Heat-bath dynamics of sequences of 3 letters with forbidden neighbours

Each site of an infinite chain holds one of a, b, c. There may be no string cb or cc. A configuration's weight has a factor 2 for each c. At rate 1 each site is redrawn given all the others. Bound the generator's gap Δ in equilibrium.

All bounds are rounded outwards (lower ones down, upper ones up). The percentage width comes from the printed bounds, as does the percentage after “at least”, which is rounded down.

Minus the generator is H = Σhᵢ, with projectors hᵢ = 1 − (conditional average over site i). In each context, with a dot for that site, the odds of a:b:c are
1:1:2 in a·a b·a
1:1:0 in a·b a·c b·b b·c
Elsewhere its value is forced.
The moves connect all fillings of 2 or more sites, so only constants are invariant.

Path coupling gives Δ ≥ κ if a one-site difference between two copies always heals faster, by κ, than it spreads. The same update rule extends to forbidden configurations, so the copies may pass through those. The difference heals at rate 1, and spreads at the total variation by which it shifts a neighbour's law. When the site beyond is a, b, c, that is:
difference | left | right | worst total
a/b | 1/2, 1/2, 0 | 0, 0, 0 | 1/2
a/c | 1/2, 1/2, 0 | 3/4, 1/2, 1/2 | 5/4
b/c | 0, 0, 0 | 3/4, 1/2, 1/2 | 3/4
So κ = 1 − 5/4 = −1/4, which fails.

On 2 free sites (in parentheses) between fixed ones, the nonzero blocks of H are
a(aa,ab,ac,ba,bb,bc,ca)a (and 1 more with this spectrum): [[6,−1,−2,−1,0,0,−2], [−1,5,−2,0,−2,0,0], [−1,−1,4,0,0,−2,0], [−1,0,0,6,−1,−2,−2], [0,−2,0,−1,5,−2,0], [0,0,−2,−1,−1,4,0], [−1,0,0,−1,0,0,2]]/4, characteristic polynomial x(x − 1)²(x − 2)²(8x² − 16x + 5), eigenvalues 0, (4 − √6)/4, 1 (×2), (4 + √6)/4, 2 (×2)
a(aa,ab,ba,bb,ca)b (and 3 more with this spectrum): [[5,−2,−1,0,−2], [−2,4,0,−2,0], [−1,0,5,−2,−2], [0,−2,−2,4,0], [−1,0,−1,0,2]]/4, eigenvalues 0, 1/2, 1, 3/2, 2
c(aa,ab,ac)a: [[3,−1,−2], [−1,3,−2], [−1,−1,2]]/4, eigenvalues 0, 1 (×2)
c(aa,ab)b (and 1 more with this spectrum): [[1,−1], [−1,1]]/2, eigenvalues 0, 1

A short certificate, checked exactly, is M = 0.69{h₁,h₂} + 0.31{h₂,h₃} + {h₁,h₃} + ΣᵢΣ_P aᵢ(P) Pᵢ ≥ 0, where h = ΣP, with one projector P for each context:
context | a₁, a₂, a₃ | 1 − Σa
a·a, b·a | 0.33, 0.38, 0.12 | 0.17
a·b | −0.2, 0.9, 0.13 | 0.17
a·c | −0.05, 0.8, 0.08 | 0.17
b·b | −0.2, 0.8, 0.23 | 0.17
b·c | −0.05, 0.6, 0.28 | 0.17
The anticommutators have total weight 1 at each distance up to 2, as in H², and farther terms commute and have products ≥ 0. So the translates of M add up to at most H² − 0.17H, and Δ ≥ 0.17.

The transfer matrix on a, b, c is [[1,1,2], [1,1,2], [1,0,0]]. From x(x² − 2x − 2) = 0 its top eigenvalue is 1 + √3, with left vector (1, 0.5774, 1.155) and right (1, 1, 0.3660). Unrounded, these give P(aa) = 0.183, P(ab) = 0.183, P(ac) = 0.134, P(ba) = 0.106, P(bb) = 0.106, P(bc) = 0.077, P(ca) = 0.211.

Upper bounds. A test function Σₓe^(ikx)uₓ gives Δ ≤ f/S, its Dirichlet form over its variance, per site. Below, [w] is 1 where the string w occurs and 0 elsewhere. For u = [a] − [c] at k = π, f sums probability × rate × |change|² over one direction of each move that contributes: (b→a)a 0.1057 × 1/4 × 1; (b→a)b 0.1057 × 1/2 × 1; (b→a)c 0.07735 × 1/2 × 1; (c→a) 0.2113 × 1/4 × 4; (c→b) 0.2113 × 1/4 × 1. S is the Fourier sum of the covariances at all distances, and both come from unrounded values. The best few distinct bounds from each length of string, with k the best multiple of π/2 or π/3 for each u:
u | mean | covariance at distance 0, 1, … | k | S | f | Δ ≤
[a] | 0.500 | 0.250, −0.0670, 0.0179 | π | 0.433 | 0.171 | 0.395
[c] | 0.211 | 0.167, −0.0447, 0.0120 | π | 0.289 | 0.106 | 0.367
[a] − [b] | 0.211 | 0.744, −0.0447, 0.0120 | π | 0.866 | 0.577 | 0.667
[a] − [c] | 0.289 | 0.628, −0.246, 0.0658 | π | 1.299 | 0.3821 | 0.295
[ac] | 0.134 | 0.116, −0.0179, 0.0179 | π | 0.2010 | 0.1057 | 0.526
[ca] | 0.211 | 0.167, −0.0447, 0.0120 | π | 0.289 | 0.106 | 0.367
[aca] | 0.134 | 0.116, −0.0179, 0.0179 | π | 0.2010 | 0.1057 | 0.526
[cac] | 0.0566 | 0.0534, −0.00321, 0.0120 | π | 0.092523 | 0.071797 | 0.776
Optimizing u on 2, 3, 4, 5, 6 sites (4, 10, 24, 58, 140 parameters, 0.09 s) gives Δ ≤ 0.289, 0.27702, 0.276847, 0.276842, 0.276841 at k = π.

Lower bounds. Let εₘ be the least nonzero level of m consecutive terms with the worst fixed boundary. Terms more than 1 apart commute, so their products are ≥ 0, and ‖h‖ ≤ 1. Squaring the block and adding its translates, as Knabe did, then gives Δ ≥ (mεₘ − 1)/(m − 1). Gosset and Mozgunov's weights j(m + 1 − j) on the terms give (28/27)(ε₆ − 3/28) at m = 6. More flexibly, a semidefinite program makes Σᵢⱼhᵢhⱼ/(m − |i − j|) − γΣhᵢ/m + Y⊗1 − 1⊗Y ≥ 0 on the block, where Y acts on the excited states of m − 1 terms, within each class of strings that they connect. Over all translates Y cancels and only distant products are missing, so H² ≥ γH and Δ ≥ γ.
m | largest matrix | εₘ ≥ | that boundary | Knabe | Gosset–Mozgunov | unknowns in Y | γ | seconds
2 | 7 | 0.3876 | a…a | none | none | 10 | 0.132 | 0.03
3 | 17 | 0.3454 | a…a | 0.0181 | 0.0630 | 87 | 0.2724 | 0.04
4 | 41 | 0.3223 | a…a | 0.0964 | 0.145 | 577 | 0.276802 | 0.1
5 | 99 | 0.3094 | a…a | 0.136 | 0.182 | 3532 | 0.276836 | 7
6 | 239 | 0.3011 | a…a | 0.161 | 0.201 | – | not run | 0.08

What mattered at m = 4. Each version of that inequality is limited by a worst block state (uncertified), whose products at distance 0, 1, … add up to about the best γ, in units of its energy. With Y = 0 it has 16, 34, 34, 16% of its energy on successive terms (averaged over degenerate states), whereas Y forces equal shares.
version | % of its energy in the leading contexts | products by distance | γ
Y = 0 | a·a: 47, b·a: 42, b·c: 3, a·c: 3, the rest: 5 | 1.000, −0.925, 0.039, 0.0002 | 0.113
no products beyond distance 1 | a·a: 44, b·a: 43, b·b: 5, a·b: 4, the rest: 4 | 1.000, −0.807 | 0.192
full | a·a: 47, b·a: 38, b·b: 5, a·b: 4, the rest: 6 | 1.000, −0.762, 0.038, 0.0004 | 0.276802

So 0.276836 ≤ Δ ≤ 0.276841, a width of 0.0018% of the upper bound. The level ε₆ exceeds Δ by at least 8.7%.